Cutting a C₂₂H₁₆ cation with four hexagons into fragments: lower bounds in the Hubbard model

The neutral parent is C₂₂H₁₆, with the SMILES C=Cc1ccc2c(c1)c(C=C)cc1ccc3ccccc3c12. Its 22 carbons, numbered in that order, have one π orbital each, and the 25 bonds are 1–2–…–8, 9–10–11, 12–13–…–22, 3–8, 6–22, 7–9, 9–12, 13–22 and 16–21. The Hamiltonian is H = −t Σ hᵢⱼ + U Σ nᵢ↑nᵢ↓, where hᵢⱼ = Σσ (c†ᵢσ cⱼσ + h.c.) hops along a bond. Here t = 1 and U = 2, so energies are in units of t.

We bound E₀, the lowest energy of this finite lattice model with 21 π electrons, using interacting pieces of at most six atoms.

Bounds are rounded outwards (lower ones down, upper ones up), unless marked “about”. Gaps and percentages come from the printed numbers.

From above, the best determinant found gives −19.649 and a matrix-product state of bond dimension 300 gives E₀ ≤ −21.058, with a hopping energy of −28.2. For a lower bound, put xᵢ = nᵢ − 1 and qᵢ = xᵢ²/2. Since Σxᵢ = −1, the on-site terms equal 2Σqᵢ − 1, and any multiple μ(Σxᵢ + 1) can be subtracted. If H is cut into pieces, E₀ is at least the sum of their lowest eigenvalues, each taken over all electron numbers N and spins S (Anderson's bound).

Start with the bonds. Each term is shared equally among those of the 25 pieces that contain it. Here μ = −1.8, which leaves a constant of 0.8. Like pieces share a row.

piece | how many | N, S | energy ≥
−h₁₂ + 2q₁ + q₂ + 1.8x₁ + 0.9x₂ | 2 | 1, 1/2 | −1.620
−h₂₃ + q₂ + (2/3)q₃ + 0.9x₂ + 0.6x₃ | 12 | 2, 0 | −1.641
−h₄₅ + q₄ + q₅ + 0.9(x₄ + x₅) | 5 | 2, 0 | −1.562
−h₆₇ + (2/3)(q₆ + q₇) + 0.6(x₆ + x₇) | 6 | 2, 0 | −1.695

So E₀ ≥ 0.8 − 2×1.620 − 12×1.641 − 5×1.562 − 6×1.695 = −40.112. The pieces' ground states disagree: ⟨q₄⟩ is 0.189 in {4, 5} but 0.203 in {3, 4} (the trial state has 0.182). Moving a little of a term to the piece where it contributes the higher energy raises the sum.

The next table tunes the shares, then adds a free-electron piece that spans the whole graph (its minimum is −Σ|one-electron levels|), and then lets overlapping pieces trade terms Sᵢ·Sⱼ, xᵢxⱼ and longer hops that cancel in the sum. Each entry has its own tuned μ. A piece that lies inside a larger one is dropped. A linking piece is a bond that those rings miss, with its neighbours if that makes at most six.

pieces | how many | atoms in each | equal | tuned | free piece | trades | gap/hopping energy | seconds
bonds | 25 | 2 | −39.95 | −39.78 | −27.05 | −27.05 | 21% | 6.5
stars (an atom and its neighbours) | 20 | 3–4 | −25.56 | −24.01 | −23.80 | −23.48 | 8.6% | 11
connected triples | 36 | 3 | −28.44 | −27.09 | −24.73 | −24.42 | 12% | 20
hexagons with linking pieces | 6 | 5–6 | −25.21 | −24.81 | −23.35 | −22.95 | 6.7% | 23
connected sets of four | 61 | 4 | −28.64 | −23.81 | −23.60 | −22.88 | 6.5% | 180
bonds with all their neighbours | 23 | 4–6 | −25.86 | −23.56 | −23.32 | −22.22 | 4.1% | 98

For the bonds with all their neighbours, the three steps remove 48%, 5% and 23% of the equal shares' gap. The connected sets of four end above the hexagons with linking pieces, although the latter have up to six atoms. Without the free piece, the tuned bonds do worse than simply dropping U, which gives about −29.61.

Here is a whole certificate on the hexagons with linking pieces, with the shares from the column “free piece” rounded. Here μ = −0.7, which leaves a constant of −0.3. A piece's slack is its mean in the trial state less its bound.

piece | copies | N, S | energy ≥ | slack
−0.9h₁₂ − 0.85h₂₃ − 0.35(h₃₄ + h₃₈) + 2(q₁ + q₂) + 1.4q₃ + 0.25q₄ + 0.4q₈ + 0.65(x₁ + x₂) + 0.2x₃ + 0.05x₄ + 0.1x₈ | 1 | 4, 0 | −2.122 | 0.157
−0.5h₃₄ − 0.4h₃₈ − 0.85h₄₅ − 0.6h₅₆ − 0.3h₆₇ − 0.45h₇₈ + 0.6q₃ + 1.75q₄ + 2q₅ + 1.65q₆ + 1.25q₇ + 1.6q₈ + 0.4(x₃ + x₆) + 0.55x₄ + 0.6x₅ + 0.45x₇ + 0.5x₈ | 1 | 5, 1/2 | −2.440 | 0.370
−0.1(h₆₇ + h₇₉) − 0.15h₆,₂₂ − 0.3h₉,₁₂ − 0.4h₁₂,₁₃ − 0.2h₁₃,₂₂ + 0.35(q₆ + q₉) + 0.3q₇ + 1.45q₁₂ + 1.05(q₁₃ + q₂₂) + 0.15(x₆ + x₉) + 0.1x₇ + 0.4x₁₂ + 0.2x₁₃ + 0.25x₂₂ | 1 | 6, 0 | −0.856 | 0.328
−0.35(h₇₉ + h₉,₁₂) − 0.8h₉,₁₀ − 0.9h₁₀,₁₁ + 0.45q₇ + 1.65q₉ + 2(q₁₀ + q₁₁) + 0.55q₁₂ + 0.05x₇ + 0.4x₉ + 0.65(x₁₀ + x₁₁) + 0.15x₁₂ | 1 | 4, 0 | −1.995 | 0.206
−0.45h₁₃,₁₄ − 0.2h₁₃,₂₂ − 0.75h₁₄,₁₅ − 0.5h₁₅,₁₆ − 0.15(h₁₆,₂₁ + h₂₁,₂₂) + 0.95(q₁₃ + q₂₂) + 2(q₁₄ + q₁₅) + 0.9q₁₆ + 0.55q₂₁ + 0.35x₁₃ + 0.6(x₁₄ + x₁₅) + 0.25x₁₆ + 0.2x₂₁ + 0.3x₂₂ | 1 | 5, 1/2 | −1.598 | 0.408
−0.5h₁₆,₁₇ − 0.2h₁₆,₂₁ − 0.9(h₁₇,₁₈ + h₁₉,₂₀) − 0.95h₁₈,₁₉ − 0.55h₂₀,₂₁ + 1.1q₁₆ + 2(q₁₇ + q₁₈ + q₁₉ + q₂₀) + 1.45q₂₁ + 0.4x₁₆ + 0.65(x₁₇ + x₁₈ + x₁₉ + x₂₀) + 0.45x₂₁ | 1 | 5, 1/2 | −3.277 | 0.301
−0.1(h₁₂ + h₁₀,₁₁ + h₁₇,₁₈ + h₁₉,₂₀) − 0.15(h₂₃ + h₃₄ + h₄₅) − 0.25(h₃₈ + h₁₄,₁₅) − 0.4h₅₆ − 0.6(h₆₇ + h₁₂,₁₃ + h₁₃,₂₂) − 0.85(h₆,₂₂ + h₂₁,₂₂) − 0.55(h₇₈ + h₇₉ + h₁₃,₁₄) − 0.2h₉,₁₀ − 0.35h₉,₁₂ − 0.5(h₁₅,₁₆ + h₁₆,₁₇) − 0.65h₁₆,₂₁ − 0.05h₁₈,₁₉ − 0.45h₂₀,₂₁ + 0.05(x₁ + x₂ + x₁₀ + x₁₁ + x₁₆ + x₁₇ + x₁₈ + x₁₉ + x₂₀ + x₂₁) + 0.1(x₃ + x₄ + x₅ + x₇ + x₈ + x₁₄ + x₁₅) + 0.15(x₆ + x₉ + x₁₂ + x₁₃ + x₂₂) | 1 | free | −10.876 | 0.636

So E₀ ≥ −0.3 − 2.122 − 2.440 − 0.856 − 1.995 − 1.598 − 3.277 − 10.876 = −23.464. The slacks add up to 2.406, which is this certificate's gap, and 26% of that lies in the free piece. The best entry in the table of all the cuts gives −22.22 ≤ E₀ ≤ −21.058.